What an optimal P, Q and G certificate looks like

Example 1: hydrogen peroxide, in cc-pVDZ

Hydrogen peroxide (H₂O₂, SMILES OO, with its heavy atoms numbered from the left). Its nuclei are fixed at these points, in Å:
O1 0.144 0.696 0
O2 −0.144 −0.696 0
H3 −0.739 1.085 0
H4 0.739 −1.085 0
We keep 14 electrons in 36 localized RHF/cc-pVDZ orbitals, and freeze 4 core electrons. Filled in Hartree–Fock: 1 = sp(O1), 2 = pz(O1), 3 = σ(O1–O2), 4 = σ(O1–H3), 5 = sp(O2), 6 = pz(O2), 7 = σ(O2–H4). Empty: 8 = σ*(O1–O2), 9 = σ*(O1–H3), 10 = σ*(O2–H4). Outer (empty, and beyond the valence shells): 11–19 = s, px, py, pz, dxy, dyz, dz², dxz, dx²−y² on O1; 20–28 = s, px, py, pz, dxy, dyz, dz², dxz, dx²−y² on O2; 29–32 = s, px, py, pz on H3; 33–36 = s, px, py, pz on H4.

H is the Hamiltonian in these orbitals, defined by its integrals rounded to doubles, and E₀ is its lowest singlet energy, in this finite basis and not the continuum. Energies are in millihartree, measured from the Hartree–Fock energy, rounded to −150.78419 hartree. Hartree–Fock means the solution that our iterations reach, which need not be the lowest. Bounds are proved, rounding errors included, and other numbers are only computed. The bounds are rounded outwards, and the windows between them come from the printed numbers. A solve can stop short of its optimum, usually by under 0.1 millihartree, so two solves of the same program can differ slightly.

A lower bound L comes from a semidefinite program that writes H − L as a sum of squares, plus terms that vanish at this electron number and spin. The P, Q and G conditions supply the squares O†O in which O is a sum of terms a_p a_q (P), of terms a†_p a†_q (Q), or of terms a†_p a_q and a constant (G).

An upper bound comes from a trial state, for which we try two or more choices of orbitals and starting point, suggested by a rough solve of a larger program that also has squares of cubic operators, and keep the most promising. Apart from the bound, we compute the state's second-order perturbation correction, from a random sample of its terms if there are too many to sum.

A selected-CI trial state of about 2 million determinants in localized orbitals gives E₀ ≤ −404.1, and second-order perturbation theory would lower its energy by 3.4. P, Q and G give E₀ ≥ −509.2, so the window between the bounds is 105.1 wide.

Each condition splits into blocks by the spin of O. Singlet P has the terms b(p,q) = (a_p↑ a_q↓ + a_q↑ a_p↓)/√2 and b(p,p) = a_p↑ a_p↓, and singlet Q has their adjoints. Singlet G has e(p,q) = (a†_p↑ a_q↑ + a†_p↓ a_q↓)/√2. For a triplet block we show one spin component, which carries the weight of all three. Every term of G has its Hartree–Fock mean subtracted. A block's weight is the sum of its squared coefficients, its rank counts its orthogonal squares that weigh over 1 millihartree, and its slack is the mean of its squares in the trial state. The slacks add up to the window, apart from rounding. A spin multiplet of squares counts once in the rank, and in full in the weight.
block | rank | weight | slack
singlet P | 429 | 58000 | 18.38
triplet P | 348 | 120000 | 16.18
singlet Q | 18 | 2000 | 4.69
triplet Q | 2 | 320 | 1.55
singlet G | 202 | 79000 | 45.13
triplet G | 132 | 41000 | 19.04

Let Z be a block's Gram matrix, so that its squares sum to Σ Z_AB A†B over its terms A and B. A term's weight is Z_AA. Completing the square on A splits off Z_AA O†O, with O = Σ_B (Z_AB/Z_AA) B. The bound is tight only if O nearly annihilates the ground state. If Hartree–Fock dominates that state, O is built mostly of terms that annihilate Hartree–Fock, and uses the other terms X to cancel what correlation leaves. If X is nearly orthogonal to the rest of those, its best coefficient is about −Σ_B c_B ⟨X†B⟩/⟨X†X⟩, where the c_B are the coefficients of the terms that annihilate Hartree–Fock. Below, means are in the trial state, in thousandths.

Singlet P. Here are some of its heaviest terms.
term | orbitals | weight
b(30,30) | outer px(H3) | 530
b(19,19) | outer dx²−y²(O1) | 510
b(24,24) | outer dxy(O2) | 500
b(27,27) | outer dxz(O2) | 500
b(26,26) | outer dz²(O2) | 480
b(35,35) | outer py(H4) | 450
b(16,16) | outer dyz(O1) | 450
b(35,34) | outer py(H4) and outer px(H4) | 420

Complete the square on b(30,30). The largest term of O that doesn't annihilate Hartree–Fock is X = b(4,4), for σ(O1–H3), with ⟨X†X⟩ = 977. The largest that do are these.
term B | orbitals | coefficient | ⟨B†B⟩ | ⟨X†B⟩
b(30,30) | outer px(H3) | 1.00 | 0.11 | −10
b(9,9) | σ*(O1–H3) | 0.23 | 6.8 | −72
b(29,9) | outer s(H3) and σ*(O1–H3) | 0.22 | 0.51 | −18
b(30,9) | outer px(H3) and σ*(O1–H3) | 0.22 | 0.069 | 4
b(29,29) | outer s(H3) | 0.14 | 0.21 | −13
These suggest −(−1.00·10 − 0.23·72 − 0.22·18 + 0.22·4 − 0.14·13)/977 = 0.032 for the coefficient of X, and the certificate has 0.050.
With only the terms that annihilate Hartree–Fock, ⟨O†O⟩ would be 1.6. With all its terms it is 0.16.

Complete the square on b(26,26). The largest term of O that doesn't annihilate Hartree–Fock is X = b(5,5), for sp(O2), with ⟨X†X⟩ = 979. The largest that do are these.
term B | orbitals | coefficient | ⟨B†B⟩ | ⟨X†B⟩
b(26,26) | outer dz²(O2) | 1.00 | 0.63 | −9
b(27,27) | outer dxz(O2) | 0.79 | 0.59 | −13
b(25,25) | outer dyz(O2) | 0.68 | 0.47 | −8
b(28,28) | outer dx²−y²(O2) | 0.16 | 0.33 | −13
b(24,24) | outer dxy(O2) | 0.15 | 0.33 | −12
b(26,10) | outer dz²(O2) and σ*(O2–H4) | 0.14 | 0.25 | −5
b(26,8) | outer dz²(O2) and σ*(O1–O2) | −0.10 | 0.37 | 4
b(23,23) | outer pz(O2) | 0.10 | 2.5 | −9
These suggest −(−1.00·9 − 0.79·13 − 0.68·8 − 0.16·13 − 0.15·12 − 0.14·5 − 0.10·4 − 0.10·9)/979 = 0.031 for the coefficient of X, and the certificate has 0.077.
With only the terms that annihilate Hartree–Fock, ⟨O†O⟩ would be 6.0. With all its terms it is 4.3.

Triplet P. Here are some of its heaviest terms.
term | orbitals | weight
a34↑ a7↑ | outer px(H4) and σ(O2–H4) | 2100
a26↑ a6↑ | outer dz²(O2) and pz(O2) | 2000
a25↑ a6↑ | outer dyz(O2) and pz(O2) | 1800
a18↑ a2↑ | outer dxz(O1) and pz(O1) | 1800
a31↑ a4↑ | outer py(H3) and σ(O1–H3) | 1600
a36↑ a7↑ | outer pz(H4) and σ(O2–H4) | 1400
a19↑ a15↑ | outer dx²−y²(O1) and outer dxy(O1) | 1300
a11↑ a2↑ | outer s(O1) and pz(O1) | 1300

Complete the square on a34↑ a7↑. Its largest terms are these.
term B | orbitals | coefficient | ⟨B†B⟩
a34↑ a7↑ | outer px(H4) and σ(O2–H4) | 1.00 | 0.13
a33↑ a7↑ | outer s(H4) and σ(O2–H4) | 0.19 | 0.44
a34↑ a5↑ | outer px(H4) and sp(O2) | −0.18 | 0.33
a34↑ a3↑ | outer px(H4) and σ(O1–O2) | −0.17 | 0.41
a36↑ a6↑ | outer pz(H4) and pz(O2) | −0.16 | 0.41
a35↑ a7↑ | outer py(H4) and σ(O2–H4) | −0.15 | 0.27
a24↑ a7↑ | outer dxy(O2) and σ(O2–H4) | −0.15 | 1.0
With only the terms that annihilate Hartree–Fock, ⟨O†O⟩ would be 0.03. With all its terms it is 0.03.

Complete the square on a19↑ a15↑. The largest term of O that doesn't annihilate Hartree–Fock is X = a4↑ a3↑, for σ(O1–H3) and σ(O1–O2), with ⟨X†X⟩ = 952. The largest that do are these.
term B | orbitals | coefficient | ⟨B†B⟩ | ⟨X†B⟩
a19↑ a15↑ | outer dx²−y²(O1) and outer dxy(O1) | 1.00 | 0.12 | −7
a18↑ a16↑ | outer dxz(O1) and outer dyz(O1) | 0.52 | 0.037 | −4
a13↑ a12↑ | outer py(O1) and outer px(O1) | −0.12 | 0.086 | 4
a30↑ a8↑ | outer px(H3) and σ*(O1–O2) | −0.10 | 0.029 | −1
a13↑ a9↑ | outer py(O1) and σ*(O1–H3) | −0.09 | 0.13 | 8
a30↑ a13↑ | outer px(H3) and outer py(O1) | −0.09 | 0.0038 | 1
a15↑ a8↑ | outer dxy(O1) and σ*(O1–O2) | −0.08 | 0.15 | 6
a12↑ a8↑ | outer px(O1) and σ*(O1–O2) | 0.07 | 0.39 | −8
These suggest −(−1.00·7 − 0.52·4 − 0.12·4 + 0.10·1 − 0.09·8 − 0.09·1 − 0.08·6 − 0.07·8)/952 = 0.012 for the coefficient of X, and the certificate has 0.014.
With only the terms that annihilate Hartree–Fock, ⟨O†O⟩ would be 0.33. With all its terms it is 0.02.

Singlet Q. Here are some of its heaviest terms.
term | orbitals | weight
b(7,7)† | σ(O2–H4) | 240
b(5,5)† | sp(O2) | 230
b(3,3)† | σ(O1–O2) | 180
b(6,6)† | pz(O2) | 130
b(2,1)† | pz(O1) and sp(O1) | 110
b(7,6)† | σ(O2–H4) and pz(O2) | 48
b(7,3)† | σ(O2–H4) and σ(O1–O2) | 29
b(6,3)† | pz(O2) and σ(O1–O2) | 24

Complete the square on b(7,7)†. The largest term of O that doesn't annihilate Hartree–Fock is X = b(10,10)†, for σ*(O2–H4), with ⟨X†X⟩ = 982. The largest that do are these.
term B | orbitals | coefficient | ⟨B†B⟩ | ⟨X†B⟩
b(7,7)† | σ(O2–H4) | 1.00 | 8.4 | −72
b(6,6)† | pz(O2) | 0.26 | 5.5 | −15
b(5,5)† | sp(O2) | 0.19 | 5.5 | −19
b(3,3)† | σ(O1–O2) | 0.11 | 18.4 | −6
b(8,3)† | σ*(O1–O2) and σ(O1–O2) | −0.06 | 19.4 | 0
b(10,5)† | σ*(O2–H4) and sp(O2) | 0.05 | 11.9 | −9
b(7,5)† | σ(O2–H4) and sp(O2) | 0.05 | 2.4 | 25
b(7,1)† | σ(O2–H4) and sp(O1) | −0.05 | 0.38 | 5
These suggest −(−1.00·72 − 0.26·15 − 0.19·19 − 0.11·6 − 0.05·9 + 0.05·25 − 0.05·5)/982 = 0.081 for the coefficient of X, and the certificate has 0.096.
With only the terms that annihilate Hartree–Fock, ⟨O†O⟩ would be 12.4. With all its terms it is 2.7.

Triplet Q. Here are some of its heaviest terms.
term | orbitals | weight
a†8↑ a†3↑ | σ*(O1–O2) and σ(O1–O2) | 230
a†9↑ a†4↑ | σ*(O1–H3) and σ(O1–H3) | 16

Complete the square on a†8↑ a†3↑. The largest term of O that doesn't annihilate Hartree–Fock is X = a†13↑ a†8↑, for outer py(O1) and σ*(O1–O2), with ⟨X†X⟩ = 963. The largest that do are these.
term B | orbitals | coefficient | ⟨B†B⟩ | ⟨X†B⟩
a†8↑ a†3↑ | σ*(O1–O2) and σ(O1–O2) | 1.00 | 8.1 | 11
a†9↑ a†4↑ | σ*(O1–H3) and σ(O1–H3) | 0.26 | 6.0 | 0
a†10↑ a†7↑ | σ*(O2–H4) and σ(O2–H4) | −0.26 | 6.0 | 0
a†28↑ a†5↑ | outer dx²−y²(O2) and sp(O2) | 0.09 | 12.5 | 0
a†19↑ a†1↑ | outer dx²−y²(O1) and sp(O1) | −0.09 | 12.5 | 0
These suggest −(1.00·11)/963 = −0.011 for the coefficient of X, and the certificate has −0.012.
With only the terms that annihilate Hartree–Fock, ⟨O†O⟩ would be 7.1. With all its terms it is 6.8.

Singlet G. Here are some of its heaviest terms.
term | orbitals | weight
e(4,30) | outer px(H3) → σ(O1–H3) | 1200
e(6,26) | outer dz²(O2) → pz(O2) | 1100
e(2,16) | outer dyz(O1) → pz(O1) | 1000
e(2,18) | outer dxz(O1) → pz(O1) | 1000
e(4,31) | outer py(H3) → σ(O1–H3) | 940
e(7,36) | outer pz(H4) → σ(O2–H4) | 810
e(6,23) | outer pz(O2) → pz(O2) | 760
e(1,15) | outer dxy(O1) → sp(O1) | 720

Complete the square on e(4,30). The largest term of O that doesn't annihilate Hartree–Fock is X = e(9,4), for σ(O1–H3) → σ*(O1–H3), with ⟨X†X⟩ = 985. The largest that do are these.
term B | orbitals | coefficient | ⟨B†B⟩ | ⟨X†B⟩
e(4,30) | outer px(H3) → σ(O1–H3) | 1.00 | 0.44 | 3
e(4,29) | outer s(H3) → σ(O1–H3) | −0.24 | 0.78 | −13
e(4,9) | σ*(O1–H3) → σ(O1–H3) | −0.18 | 12.7 | −72
e(2,32) | outer pz(H3) → pz(O1) | 0.14 | 1.2 | 22
e(3,30) | outer px(H3) → σ(O1–O2) | −0.13 | 0.067 | −2
e(4,31) | outer py(H3) → σ(O1–H3) | −0.13 | 0.54 | −2
e(1,30) | outer px(H3) → sp(O1) | −0.12 | 0.22 | 9
These suggest −(1.00·3 + 0.24·13 + 0.18·72 + 0.14·22 + 0.13·2 + 0.13·2 − 0.12·9)/985 = −0.022 for the coefficient of X, and the certificate has −0.035.
With only the terms that annihilate Hartree–Fock, ⟨O†O⟩ would be 3.6. With all its terms it is 0.20.

Complete the square on e(1,15). The largest term of O that doesn't annihilate Hartree–Fock is X = e(8,1), for sp(O1) → σ*(O1–O2), with ⟨X†X⟩ = 956. The largest that do are these.
term B | orbitals | coefficient | ⟨B†B⟩ | ⟨X†B⟩
e(1,15) | outer dxy(O1) → sp(O1) | 1.00 | 0.85 | 13
e(3,19) | outer dx²−y²(O1) → σ(O1–O2) | 0.51 | 1.1 | 16
e(2,16) | outer dyz(O1) → pz(O1) | 0.51 | 2.1 | 22
e(4,19) | outer dx²−y²(O1) → σ(O1–H3) | −0.29 | 0.85 | −6
e(1,13) | outer py(O1) → sp(O1) | −0.28 | 0.61 | −2
e(8,19) | outer dx²−y²(O1) → σ*(O1–O2) | 0.22 | 1.7 | −1
e(1,8) | σ*(O1–O2) → sp(O1) | −0.21 | 4.4 | −29
These suggest −(1.00·13 + 0.51·16 + 0.51·22 + 0.29·6 + 0.28·2 − 0.22·1 + 0.21·29)/956 = −0.042 for the coefficient of X, and the certificate has −0.060.
With only the terms that annihilate Hartree–Fock, ⟨O†O⟩ would be 8.2. With all its terms it is 1.1.

Triplet G. Here are some of its heaviest terms.
term | orbitals | weight
a†7↓ a34↑ | outer px(H4) → σ(O2–H4) | 1100
a†4↓ a31↑ | outer py(H3) → σ(O1–H3) | 870
a†6↓ a26↑ | outer dz²(O2) → pz(O2) | 790
a†4↓ a32↑ | outer pz(H3) → σ(O1–H3) | 710
a†2↓ a18↑ | outer dxz(O1) → pz(O1) | 690
a†2↓ a16↑ | outer dyz(O1) → pz(O1) | 680
a†5↓ a28↑ | outer dx²−y²(O2) → sp(O2) | 560
a†1↓ a15↑ | outer dxy(O1) → sp(O1) | 540

Complete the square on a†7↓ a34↑. The largest term of O that doesn't annihilate Hartree–Fock is X = a†34↓ a7↑, for σ(O2–H4) → outer px(H4), with ⟨X†X⟩ = 984. The largest that do are these.
term B | orbitals | coefficient | ⟨B†B⟩ | ⟨X†B⟩
a†7↓ a34↑ | outer px(H4) → σ(O2–H4) | 1.00 | 0.23 | 10
a†7↓ a35↑ | outer py(H4) → σ(O2–H4) | −0.18 | 0.39 | 2
a†5↓ a34↑ | outer px(H4) → sp(O2) | −0.18 | 0.044 | −1
a†6↓ a36↑ | outer pz(H4) → pz(O2) | −0.13 | 0.19 | −1
a†3↓ a34↑ | outer px(H4) → σ(O1–O2) | −0.13 | 0.042 | −2
These suggest −(1.00·10 − 0.18·2 + 0.18·1 + 0.13·1 + 0.13·2)/984 = −0.010 for the coefficient of X, and the certificate has −0.014.
With only the terms that annihilate Hartree–Fock, ⟨O†O⟩ would be 0.33. With all its terms it is 0.08.

Complete the square on a†4↓ a31↑. The largest term of O that doesn't annihilate Hartree–Fock is X = a†31↓ a4↑, for σ(O1–H3) → outer py(H3), with ⟨X†X⟩ = 984. The largest that do are these.
term B | orbitals | coefficient | ⟨B†B⟩ | ⟨X†B⟩
a†4↓ a31↑ | outer py(H3) → σ(O1–H3) | 1.00 | 0.39 | 14
a†1↓ a31↑ | outer py(H3) → sp(O1) | −0.26 | 0.070 | −4
a†4↓ a30↑ | outer px(H3) → σ(O1–H3) | −0.24 | 0.23 | 2
a†9↓ a31↑ | outer py(H3) → σ*(O1–H3) | 0.16 | 0.67 | 0
a†3↓ a19↑ | outer dx²−y²(O1) → σ(O1–O2) | −0.12 | 0.23 | 0
a†1↓ a19↑ | outer dx²−y²(O1) → sp(O1) | −0.10 | 0.52 | 2
a†2↓ a32↑ | outer pz(H3) → pz(O1) | −0.10 | 0.19 | −1
a†4↓ a21↑ | outer px(O2) → σ(O1–H3) | −0.08 | 0.073 | 1
These suggest −(1.00·14 + 0.26·4 − 0.24·2 − 0.10·2 + 0.10·1 − 0.08·1)/984 = −0.015 for the coefficient of X, and the certificate has −0.018.
With only the terms that annihilate Hartree–Fock, ⟨O†O⟩ would be 0.36. With all its terms it is 0.13.

Example 2: trioxidane with its O1–O2 and O2–O3 bonds stretched to 1.80 Å, in def2-SVP

The definitions and methods carry over from above, with every symbol now referring to this example.

Trioxidane (H₂O₃, SMILES OOO, with its heavy atoms numbered from the left), with its O1–O2 and O2–O3 bonds stretched from 1.39 to 1.80 Å. Its nuclei are fixed at these points, in Å:
O1 1.468 0.16 −0.303
O2 0 0 0.727
O3 −1.468 −0.16 −0.303
H4 1.771 −0.745 −0.484
H5 −1.771 0.745 −0.484
We keep 20 electrons in 49 localized RHF/def2-SVP orbitals, and freeze 6 core electrons. Filled in Hartree–Fock: 1 = sp(O1), 2 = p(O1), 3 = σ(O1–O2), 4 = σ(O1–H4), 5 = s(O2), 6 = p(O2), 7 = σ(O2–O3), 8 = sp(O3), 9 = p(O3), 10 = σ(O3–H5). Empty: 11 = σ*(O1–O2), 12 = σ*(O1–H4), 13 = σ*(O2–O3), 14 = σ*(O3–H5). Outer (empty, and beyond the valence shells): 15–23 = s, px, py, pz, dxy, dyz, dz², dxz, dx²−y² on O1; 24–32 = s, px, py, pz, dxy, dyz, dz², dxz, dx²−y² on O2; 33–41 = s, px, py, pz, dxy, dyz, dz², dxz, dx²−y² on O3; 42–45 = s, px, py, pz on H4; 46–49 = s, px, py, pz on H5.

Energies are in millihartree, measured from the Hartree–Fock energy, rounded to −225.20279 hartree.

A selected-CI trial state of about 500,000 determinants in localized orbitals gives E₀ ≤ −656.0, and second-order perturbation theory would lower its energy by 35.8. P, Q and G give E₀ ≥ −881.6, so the window between the bounds is 225.6 wide.

block | rank | weight | slack
singlet P | 730 | 67000 | 34.37
triplet P | 602 | 160000 | 25.48
singlet Q | 41 | 2800 | 13.08
triplet Q | 11 | 400 | 3.14
singlet G | 382 | 110000 | 110.81
triplet G | 252 | 55000 | 38.66

Singlet P. Here are some of its heaviest terms.
term | orbitals | weight
b(44,44) | outer py(H4) | 540
b(38,38) | outer dyz(O3) | 520
b(37,37) | outer dxy(O3) | 490
b(32,32) | outer dx²−y²(O2) | 480
b(47,47) | outer px(H5) | 460
b(39,39) | outer dz²(O3) | 450
b(49,49) | outer pz(H5) | 440
b(22,22) | outer dxz(O1) | 430

Complete the square on b(44,44). The largest term of O that doesn't annihilate Hartree–Fock is X = b(4,4), for σ(O1–H4), with ⟨X†X⟩ = 980. The largest that do are these.
term B | orbitals | coefficient | ⟨B†B⟩ | ⟨X†B⟩
b(44,44) | outer py(H4) | 1.00 | 0.10 | −9
b(42,12) | outer s(H4) and σ*(O1–H4) | 0.24 | 0.40 | −17
b(12,12) | σ*(O1–H4) | 0.23 | 6.4 | −71
b(44,12) | outer py(H4) and σ*(O1–H4) | 0.23 | 0.052 | 3
b(42,42) | outer s(H4) | 0.17 | 0.18 | −12
b(43,43) | outer px(H4) | 0.13 | 0.21 | −13
b(45,45) | outer pz(H4) | 0.12 | 0.22 | −13
These suggest −(−1.00·9 − 0.24·17 − 0.23·71 + 0.23·3 − 0.17·12 − 0.13·13 − 0.12·13)/980 = 0.035 for the coefficient of X, and the certificate has 0.051.
With only the terms that annihilate Hartree–Fock, ⟨O†O⟩ would be 1.6. With all its terms it is 0.28.

Complete the square on b(22,22). The largest term of O that doesn't annihilate Hartree–Fock is X = b(1,1), for sp(O1), with ⟨X†X⟩ = 978. The largest that do are these.
term B | orbitals | coefficient | ⟨B†B⟩ | ⟨X†B⟩
b(22,22) | outer dxz(O1) | 1.00 | 0.41 | −7
b(21,21) | outer dz²(O1) | 0.76 | 0.47 | −9
b(23,21) | outer dx²−y²(O1) and outer dz²(O1) | −0.48 | 0.11 | −3
b(20,20) | outer dyz(O1) | 0.37 | 0.45 | −12
b(19,19) | outer dxy(O1) | 0.36 | 0.34 | −12
b(23,23) | outer dx²−y²(O1) | 0.34 | 0.33 | −12
b(18,18) | outer pz(O1) | 0.12 | 1.6 | −8
These suggest −(−1.00·7 − 0.76·9 + 0.48·3 − 0.37·12 − 0.36·12 − 0.34·12 − 0.12·8)/978 = 0.027 for the coefficient of X, and the certificate has 0.082.
With only the terms that annihilate Hartree–Fock, ⟨O†O⟩ would be 5.5. With all its terms it is 5.7.

Triplet P. Here are some of its heaviest terms.
term | orbitals | weight
a48↑ a10↑ | outer py(H5) and σ(O3–H5) | 2300
a29↑ a6↑ | outer dyz(O2) and p(O2) | 1900
a28↑ a6↑ | outer dxy(O2) and p(O2) | 1800
a21↑ a2↑ | outer dz²(O1) and p(O1) | 1800
a32↑ a6↑ | outer dx²−y²(O2) and p(O2) | 1700
a22↑ a2↑ | outer dxz(O1) and p(O1) | 1700
a49↑ a10↑ | outer pz(H5) and σ(O3–H5) | 1600
a20↑ a2↑ | outer dyz(O1) and p(O1) | 1500

Complete the square on a48↑ a10↑. Its largest terms are these.
term B | orbitals | coefficient | ⟨B†B⟩
a48↑ a10↑ | outer py(H5) and σ(O3–H5) | 1.00 | 0.099
a48↑ a8↑ | outer py(H5) and sp(O3) | −0.20 | 0.28
a46↑ a10↑ | outer s(H5) and σ(O3–H5) | 0.17 | 0.27
a48↑ a7↑ | outer py(H5) and σ(O2–O3) | −0.17 | 0.30
a49↑ a9↑ | outer pz(H5) and p(O3) | 0.12 | 0.37
a47↑ a10↑ | outer px(H5) and σ(O3–H5) | −0.12 | 0.23
a38↑ a9↑ | outer dyz(O3) and p(O3) | −0.11 | 0.78
With only the terms that annihilate Hartree–Fock, ⟨O†O⟩ would be 0.03. With all its terms it is 0.03.

Complete the square on a29↑ a6↑. Its largest terms are these.
term B | orbitals | coefficient | ⟨B†B⟩
a29↑ a6↑ | outer dyz(O2) and p(O2) | 1.00 | 0.45
a32↑ a3↑ | outer dx²−y²(O2) and σ(O1–O2) | 0.26 | 1.0
a32↑ a7↑ | outer dx²−y²(O2) and σ(O2–O3) | 0.26 | 1.0
a30↑ a3↑ | outer dz²(O2) and σ(O1–O2) | 0.21 | 0.82
a30↑ a7↑ | outer dz²(O2) and σ(O2–O3) | 0.21 | 0.82
a32↑ a13↑ | outer dx²−y²(O2) and σ*(O2–O3) | 0.16 | 0.14
a32↑ a11↑ | outer dx²−y²(O2) and σ*(O1–O2) | −0.16 | 0.14
a32↑ a5↑ | outer dx²−y²(O2) and s(O2) | −0.15 | 1.2
With only the terms that annihilate Hartree–Fock, ⟨O†O⟩ would be 0.33. With all its terms it is 0.30.

Singlet Q. Here are some of its heaviest terms.
term | orbitals | weight
b(10,10)† | σ(O3–H5) | 190
b(5,5)† | s(O2) | 180
b(1,1)† | sp(O1) | 160
b(9,9)† | p(O3) | 150
b(2,1)† | p(O1) and sp(O1) | 130
b(6,6)† | p(O2) | 120
b(6,5)† | p(O2) and s(O2) | 100
b(7,7)† | σ(O2–O3) | 86

Complete the square on b(10,10)†. The largest term of O that doesn't annihilate Hartree–Fock is X = b(14,14)†, for σ*(O3–H5), with ⟨X†X⟩ = 984. The largest that do are these.
term B | orbitals | coefficient | ⟨B†B⟩ | ⟨X†B⟩
b(10,10)† | σ(O3–H5) | 1.00 | 7.9 | −71
b(9,9)† | p(O3) | 0.18 | 4.8 | −14
b(8,8)† | sp(O3) | 0.17 | 4.9 | −17
b(10,8)† | σ(O3–H5) and sp(O3) | 0.15 | 2.0 | 25
b(13,7)† | σ*(O2–O3) and σ(O2–O3) | −0.09 | 20.4 | 0
These suggest −(−1.00·71 − 0.18·14 − 0.17·17 + 0.15·25)/984 = 0.074 for the coefficient of X, and the certificate has 0.096.
With only the terms that annihilate Hartree–Fock, ⟨O†O⟩ would be 11.5. With all its terms it is 4.3.

Triplet Q. Here are some of its heaviest terms.
term | orbitals | weight
a†11↑ a†3↑ | σ*(O1–O2) and σ(O1–O2) | 120

Complete the square on a†11↑ a†3↑. The largest term of O that doesn't annihilate Hartree–Fock is X = a†13↑ a†11↑, for σ*(O2–O3) and σ*(O1–O2), with ⟨X†X⟩ = 799. The largest that do are these.
term B | orbitals | coefficient | ⟨B†B⟩ | ⟨X†B⟩
a†11↑ a†3↑ | σ*(O1–O2) and σ(O1–O2) | 1.00 | 10.6 | −18
a†12↑ a†4↑ | σ*(O1–H4) and σ(O1–H4) | 0.21 | 5.0 | 0
a†5↑ a†3↑ | s(O2) and σ(O1–O2) | −0.14 | 1.4 | 0
a†3↑ a†1↑ | σ(O1–O2) and sp(O1) | −0.14 | 1.3 | 1
a†13↑ a†7↑ | σ*(O2–O3) and σ(O2–O3) | −0.11 | 10.6 | −18
These suggest −(−1.00·18 − 0.14·1 + 0.11·18)/799 = 0.020 for the coefficient of X, and the certificate has 0.034.
With only the terms that annihilate Hartree–Fock, ⟨O†O⟩ would be 10.0. With all its terms it is 8.9.

Singlet G. Here are some of its heaviest terms.
term | orbitals | weight
e(4,44) | outer py(H4) → σ(O1–H4) | 1300
e(4,43) | outer px(H4) → σ(O1–H4) | 990
e(6,29) | outer dyz(O2) → p(O2) | 980
e(6,28) | outer dxy(O2) → p(O2) | 970
e(2,21) | outer dz²(O1) → p(O1) | 960
e(4,45) | outer pz(H4) → σ(O1–H4) | 950
e(6,32) | outer dx²−y²(O2) → p(O2) | 940
e(2,22) | outer dxz(O1) → p(O1) | 920

Complete the square on e(4,44). The largest term of O that doesn't annihilate Hartree–Fock is X = e(12,4), for σ(O1–H4) → σ*(O1–H4), with ⟨X†X⟩ = 986. The largest that do are these.
term B | orbitals | coefficient | ⟨B†B⟩ | ⟨X†B⟩
e(4,44) | outer py(H4) → σ(O1–H4) | 1.00 | 0.34 | 2
e(4,42) | outer s(H4) → σ(O1–H4) | −0.22 | 0.64 | −12
e(4,12) | σ*(O1–H4) → σ(O1–H4) | −0.17 | 11.8 | −71
e(3,44) | outer py(H4) → σ(O1–O2) | −0.14 | 0.075 | −2
e(2,45) | outer pz(H4) → p(O1) | 0.13 | 0.57 | 15
e(1,44) | outer py(H4) → sp(O1) | −0.12 | 0.14 | 7
e(4,43) | outer px(H4) → σ(O1–H4) | −0.11 | 0.40 | −1
These suggest −(1.00·2 + 0.22·12 + 0.17·71 + 0.14·2 + 0.13·15 − 0.12·7 + 0.11·1)/986 = −0.018 for the coefficient of X, and the certificate has −0.033.
With only the terms that annihilate Hartree–Fock, ⟨O†O⟩ would be 2.8. With all its terms it is 0.45.

Complete the square on e(6,32). The largest term of O that doesn't annihilate Hartree–Fock is X = e(32,6), for p(O2) → outer dx²−y²(O2), with ⟨X†X⟩ = 988. The largest that do are these.
term B | orbitals | coefficient | ⟨B†B⟩ | ⟨X†B⟩
e(6,32) | outer dx²−y²(O2) → p(O2) | 1.00 | 1.1 | −17
e(3,28) | outer dxy(O2) → σ(O1–O2) | −0.43 | 0.46 | 11
e(7,28) | outer dxy(O2) → σ(O2–O3) | 0.43 | 0.46 | −11
e(5,6) | p(O2) → s(O2) | −0.38 | 17.8 | −2
e(3,29) | outer dyz(O2) → σ(O1–O2) | 0.35 | 0.45 | −9
These suggest −(−1.00·17 − 0.43·11 − 0.43·11 + 0.38·2 − 0.35·9)/988 = 0.029 for the coefficient of X, and the certificate has 0.062.
With only the terms that annihilate Hartree–Fock, ⟨O†O⟩ would be 6.2. With all its terms it is 2.8.

Triplet G. Here are some of its heaviest terms.
term | orbitals | weight
a†10↓ a48↑ | outer py(H5) → σ(O3–H5) | 1300
a†4↓ a43↑ | outer px(H4) → σ(O1–H4) | 930
a†4↓ a45↑ | outer pz(H4) → σ(O1–H4) | 880
a†6↓ a29↑ | outer dyz(O2) → p(O2) | 730
a†6↓ a28↑ | outer dxy(O2) → p(O2) | 710
a†5↓ a31↑ | outer dxz(O2) → s(O2) | 660
a†9↓ a39↑ | outer dz²(O3) → p(O3) | 620
a†1↓ a23↑ | outer dx²−y²(O1) → sp(O1) | 590

Complete the square on a†10↓ a48↑. The largest term of O that doesn't annihilate Hartree–Fock is X = a†48↓ a10↑, for σ(O3–H5) → outer py(H5), with ⟨X†X⟩ = 986. The largest that do are these.
term B | orbitals | coefficient | ⟨B†B⟩ | ⟨X†B⟩
a†10↓ a48↑ | outer py(H5) → σ(O3–H5) | 1.00 | 0.19 | 9
a†8↓ a48↑ | outer py(H5) → sp(O3) | −0.21 | 0.030 | −1
a†7↓ a48↑ | outer py(H5) → σ(O2–O3) | −0.14 | 0.055 | −2
a†10↓ a47↑ | outer px(H5) → σ(O3–H5) | −0.13 | 0.33 | 1
a†8↓ a41↑ | outer dx²−y²(O3) → sp(O3) | 0.12 | 0.46 | 0
These suggest −(1.00·9 + 0.21·1 + 0.14·2 − 0.13·1)/986 = −0.009 for the coefficient of X, and the certificate has −0.013.
With only the terms that annihilate Hartree–Fock, ⟨O†O⟩ would be 0.24. With all its terms it is 0.11.

Complete the square on a†4↓ a45↑. The largest term of O that doesn't annihilate Hartree–Fock is X = a†45↓ a4↑, for σ(O1–H4) → outer pz(H4), with ⟨X†X⟩ = 985. The largest that do are these.
term B | orbitals | coefficient | ⟨B†B⟩ | ⟨X†B⟩
a†4↓ a45↑ | outer pz(H4) → σ(O1–H4) | 1.00 | 0.36 | 13
a†1↓ a45↑ | outer pz(H4) → sp(O1) | −0.23 | 0.056 | −3
a†2↓ a44↑ | outer py(H4) → p(O1) | 0.13 | 0.044 | 2
a†12↓ a45↑ | outer pz(H4) → σ*(O1–H4) | 0.13 | 0.60 | 0
a†4↓ a44↑ | outer py(H4) → σ(O1–H4) | 0.12 | 0.19 | 0
a†2↓ a17↑ | outer py(O1) → p(O1) | −0.11 | 0.61 | −1
a†2↓ a15↑ | outer s(O1) → p(O1) | 0.10 | 0.79 | 0
These suggest −(1.00·13 + 0.23·3 + 0.13·2 + 0.11·1)/985 = −0.014 for the coefficient of X, and the certificate has −0.019.
With only the terms that annihilate Hartree–Fock, ⟨O†O⟩ would be 0.35. With all its terms it is 0.18.